Bounds from concavity in the Kondo lattice model on the cross-linked ladder at n = 1/3

Spin-½ electrons move on an infinite one-dimensional lattice with sites A and B in each cell. Each site i also has a localized spin ½, labelled i′. Each cell's bonds, with the far end's cell offset in brackets, are of three types:
  α (legs): A–A(1), B–B(1), with t = 1
  β (rungs): A–B, with t = 0.5
  γ (diagonals): A–B(1), B–A(1), with t = −0.3
Each site has five bonds.

  H = −Σ_bonds t T_ij + Σ_sites J_K S_i·S_i′,

with T_ij = Σ_σ (c†_iσ c_jσ + h.c.), n_i = n_i↑ + n_i↓ and S_i the spin at i. Here J_K = −2. There are n = 1/3 electrons per site, or 2/3 per cell, and e is the ground-state energy per site. Let x = −0.3 be the hopping on the γ bonds. What do energy bounds at other values of x prove about w = ⟨∂H/∂x⟩ per site, in any ground state at x = −0.3?

Bounds on e and w are rounded outwards (lower ones down, upper ones up), and a tiny safety margin can shift even round values. Gaps come from the printed numbers.

Here w = −⟨T_ij on γ bonds⟩, averaged over equivalent terms. The ground state at x = −0.3 is a trial state at any other x, so e(x) ≤ e(−0.3) + (x + 0.3)w. A lower bound at a larger x therefore limits w from below, and one at a smaller x from above.

Lower bounds come from Anderson's argument. In a symmetry-averaged state equivalent terms have equal means, so one cell of H − μ Σ n_i has the same mean as any cluster operator h with the same total coefficient for each type of term. That mean is at least the lowest level of h over all particle numbers. All sites are equivalent. The coefficients are optimized on the sites A0 B0 A1, and then on A0 B0 A1 B1 A2, there with T_ij and S_i·S_j allowed on further pairs, in 6 s a point. Sites are named by position, so B1 is site B of cell 1. Upper bounds are from matrix-product states of bond dimension up to 56. The gap between the two is given relative to the energy that the upper bound gains over uncorrelated sites, filled at random so as to minimize just the on-site terms.

At x = −0.3, with sites numbered from 1 as listed, the coefficients on three sites, at μ = −2.61, round to
  h = −2 T_13 − 0.5 T_12 + 0.6 T_23 − 1.27 S_1·S_1′ − 1.63 S_2·S_2′ − 1.1 S_3·S_3′ + 1.98 n_1 + 0.56 n_2 + 2.68 n_3.
With 0, 1, 2, … electrons the lowest levels are about 0.000, −0.001, 0.002, 0.51, 1.31, 5.63, 10.44. The proved minimum gives e ≥ [−0.0007 − 2.61 × 2/3]/2 ≥ −0.871. A separate certificate, not shown, has less rounded coefficients, and its own minimum over all particle numbers gives −0.870.

At x = −0.6, the coefficients on three sites, at μ = −2.92, round to
  h = −2 T_13 − 0.5 T_12 + 1.2 T_23 − 1.41 S_1·S_1′ − 1.59 S_2·S_2′ − S_3·S_3′ + 1.66 n_1 + 0.91 n_2 + 3.27 n_3.
The levels are about 0.00, −0.187, −0.06, 0.53, 1.56, 6.37, 11.68. The proved minimum gives e ≥ [−0.1867 − 2.92 × 2/3]/2 ≥ −1.067.

The table's other lower bounds, including all those on 5 sites, come from separate certificates that are not shown. Unless stated otherwise, what follows uses the better lower bound in each row.
x | lower bound, 3 sites | lower bound, 5 sites | upper bound | uncorrelated sites | gap
−1.2 | −1.467 | −1.370 | – | – | –
−0.9 | −1.267 | −1.176 | – | – | –
−0.6 | −1.067 | −0.986 | −0.801 | −0.167 | 29%
−0.45 | −0.967 | −0.899 | – | – | –
−0.3 | −0.870 | −0.839 | −0.727 | −0.167 | 20%
−0.225 | −0.856 | −0.835 | – | – | –
−0.15 | −0.901 | −0.853 | −0.745 | −0.167 | 19%
−0.075 | −0.951 | −0.886 | – | – | –
0 | −1.001 | −0.925 | – | – | –

The chords from x = −0.3 are:
  to −1.2: w ≤ (−0.727 + 1.370)/0.9 ≤ 0.715
  to −0.9: w ≤ (−0.727 + 1.176)/0.6 ≤ 0.749
  to −0.6: w ≤ (−0.727 + 0.986)/0.3 ≤ 0.864
  to −0.45: w ≤ (−0.727 + 0.899)/0.15 ≤ 1.147
  to −0.225: w ≥ (−0.835 + 0.727)/0.075 ≥ −1.440
  to −0.15: w ≥ (−0.853 + 0.727)/0.15 ≥ −0.840
  to −0.075: w ≥ (−0.886 + 0.727)/0.225 ≥ −0.707
  to 0: w ≥ (−0.925 + 0.727)/0.3 ≥ −0.660
So −0.660 ≤ w ≤ 0.715, from x = 0 and −1.2. The trial state has 0.006 (uncertified). With three sites the range is −0.914 to 0.823. The short chord to −0.225 is not the best, and over so small a step the gap 0.112 amounts to 1.5 in w.

At x = −0.6 the best chords go to −0.225 and −1.2: w ≥ (−0.835 + 0.801)/0.375 ≥ −0.091 and w ≤ (−0.801 + 1.370)/0.6 ≤ 0.949, against 0.424 in the trial state.
At x = −0.15 the best chords go to 0 and −0.45: w ≥ (−0.925 + 0.745)/0.15 ≥ −1.200 and w ≤ (−0.745 + 0.899)/0.3 ≤ 0.514, against −0.258 in the trial state.
These two ranges overlap, so they do not prove that w changes at all. Concavity also fills in the table: e(−0.2625) is at least the average of −0.839 and −0.835, so at least −0.837, and at most −0.727 + 0.0375 × (0.715) ≤ −0.700.